Weighted clusters for the transverse-field Ising ferromagnet on the rectangular lattice, J = (−1, −0.4), h = 3

Spins 1/2 with Pauli matrices X, Y, Z sit on the infinite rectangular lattice (a square lattice of coupled chains). Its 2D cell has one site (A), and A(1,0) is A shifted by (1,0) cells. Each cell's two bonds form two symmetry classes:
class 1, J₁ = −1: A–A(1,0) (making chains)
class 2, J₂ = −0.4: A–A(0,1) (making chains)
H = Σ J ZᵢZⱼ − h Σ Xᵢ counts each bond once, with h = 3. Bound the ground-state energy per site, e.

Bounds are rounded outwards (lower ones down, upper ones up), and a tiny safety margin can shift even round values. Gaps and percentages come from the printed numbers.

Let z₁, z₂ be the means of ⟨ZZ⟩ over each class and x that of ⟨X⟩ over the sites. Then e = −z₁ − 0.4 z₂ − 3x. A site's X term anticommutes with its half of its bonds, of norm 1.4. Their squares add, so e ≥ −√(3² + 1.4²) ≥ −3.3106.

Any state bounds e from above. These repeat a unit along the given cell vectors, perhaps with commuting or disjoint gates on top, so that interval arithmetic can evaluate them on the infinite lattice.
optimized unit | repeated by | e ≤
one unentangled spin | (1,0) (0,1) | −3 + 10⁻⁶
one spin with 2 commuting gates exp(−iθSᶻSᶻ), one a bond, in local axes | (1,0) (0,1) | −3.0934
one 16-site cluster | (3,2) (2,−4) | −3.0812
one 14-site cluster joined by three 4-site and one 2-site gate | (3,−2) (1,4) | −3.0981

For Anderson's cluster bound, spread one cell's total couplings, −1 for z₁, −0.4 for z₂ and −3 for x, over the matching terms in a cluster, to make an operator W. Averaged over its symmetry copies, ⟨W⟩ = e in the ground state, so e ≥ λ for its lowest eigenvalue λ. The weights can be tuned, and other terms added with weights that cancel over equivalent places, since neither changes that average. These are six of 43 clusters tried with tuned weights, each the best trade-off of bound and simplicity in its size range, except V, picked as a weaker contrast:
I, A with its four neighbours: A, A(0,1), A(0,−1), A(1,0), A(−1,0)
II, A with its four neighbours and two further sites: A, A(0,1), A(0,−1), A(1,0), A(−1,0), A(2,0), A(−2,0)
III, a class-1 bond with its six neighbours: A, A(1,0), A(−1,0), A(2,0), A(0,1), A(0,−1), A(1,1), A(1,−1)
IV, a class-1 bond with its six neighbours and two further sites: A, A(1,0), A(−1,0), A(2,0), A(−2,0), A(3,0), A(0,1), A(0,−1), A(1,1), A(1,−1)
V, a class-1 bond with four of its six neighbours and four further sites: A, A(1,0), A(0,1), A(0,−1), A(1,1), A(1,−1), A(0,2), A(0,−2), A(1,2), A(1,−2)
VI, A with its four neighbours and eight further sites: A, A(0,1), A(0,−1), A(1,0), A(−1,0), A(2,0), A(−2,0), A(3,0), A(−3,0), A(1,1), A(1,−1), A(−1,1), A(−1,−1)

The table has certified lower bounds on e, with the number of free weights in brackets. The gap is from a row's best bound to the best trial state's energy, relative to that energy's magnitude, 3.0981.
cluster | sites | bonds by class | equal weights | tuned weights | added pair terms | added three-site terms | gap | seconds
I | 5 | 2+2 | −3.2456 | −3.1329 (2) | none free | none free | 1.1% | 0.1
II | 7 | 4+2 | −3.1983 | −3.1198 (4) | −3.1183 (9) | −3.1183 (23) | 0.65% | 0.5
III | 8 | 5+4 | −3.1680 | −3.1155 (4) | −3.1113 (11) | −3.1113 (41) | 0.43% | 1
IV | 10 | 7+4 | −3.1613 | −3.1108 (6) | −3.1078 (24) | −3.1077 (119) | 0.31% | 4
V | 10 | 5+8 | −3.1853 | −3.1808 (5) | −3.1808 (20) | −3.1808 (118) | 2.7% | 2
VI | 13 | 10+6 | −3.1461 | −3.1070 (9) | −3.1034 (50) | not run | 0.17% | 28
On VI, tuned weights close 81% of the gap from −3.1461 and added pair terms 7.5%. The 8 sites of III beat the 10 of V by 0.0695.

Number the sites of III from 1 to 8. Each row's terms share its weight evenly.
for | terms | equal weight | mean in a ground state of that W | tuned weight
z₁ | 1–2 | −0.2 | 0.310 | −0.49
z₁ | 1–3, 2–4 | −0.4 | 0.275 | −0.49
z₁ | 5–7, 6–8 | −0.4 | 0.276 | −0.02
z₂ | 1–5, 1–6, 2–7, 2–8 | −0.4 | 0.177 | −0.4
x | 1, 2 | −0.75 | 0.896 | −2.6
x | 3, 4 | −0.75 | 0.960 | −0.22
x | 5, 6, 7, 8 | −1.5 | 0.949 | −0.18
Equal weights let x be 0.896 on site 1 but 0.960 on the equivalent site 3. Tuning gives these two terms the weights −1.3 and −0.11, and both means become 0.951 in a mixture of the tuned W's lowest states. With these rounded weights, interval Cholesky factorization proves W ≥ −3.1155, so e ≥ −3.1155.

That optimum still tells apart operators that the lattice makes equivalent. Added terms equalize the set below, the best of up to four tried, using one of the seven further free weights.
added terms | mean beforehand | weight
Z₁Z₇, Z₁Z₈, Z₂Z₅, Z₂Z₆ | 0.087 | −0.07
Z₃Z₅, Z₃Z₆, Z₄Z₇, Z₄Z₈ | 0.176 | 0.07
The seven earlier weights are now −0.49, −0.5, −0.01, −0.4, −2.75, −0.1, −0.15. With this rounding, W ≥ −3.1117, so e ≥ −3.1117, a gain of 0.0038. The table's −3.1113 comes from a separate certificate, with all eleven free weights tuned to seven decimals.

The best lower bound is the table's entry for VI with added pair terms, whose certificate isn't printed. So −3.1034 ≤ e ≤ −3.0981, which is 0.0981 to 0.1034 below the unentangled state's −3. Quantum Monte Carlo on 900 sites at temperature 1/10 gives an uncertified −3.1005 ± 0.0008.
uncertified mean | optimum of cluster VI | best trial state | difference × coefficient in e
z₁ | 0.1847 | 0.1699 | 0.0148
z₂ | 0.1008 | 0.0743 | 0.0106
x | 0.9594 | 0.9662 | −0.0204
The last column adds up to 0.0050, which differs from cluster VI's gap of 0.0053 owing to rounding.

Retuning cluster IV, without added terms, at other values of h gives these bounds, beside its uncertified means:
h | e ≥ | z₁ | z₂ | x
0 | −1.4001 | 1.00 | 1.00 | 0.00
1 | −1.5824 | 0.86 | 0.86 | 0.37
2 | −2.1969 | 0.39 | 0.33 | 0.84
4 | −4.0789 | 0.14 | 0.08 | 0.98
5 | −5.0616 | 0.11 | 0.06 | 0.99
7 | −7.0431 | 0.07 | 0.04 | 0.99
Used as a trial state at another h, the original ground state has energy e + (−x)(h − 3), which can't be below that row's bound. Since e ≤ −3.0981, h = 4 gives x ≤ (−4.0789 + 3.0981)/(−1) ≤ 0.981 and h = 2 gives x ≥ (−2.1969 + 3.0981)/1 ≥ 0.901.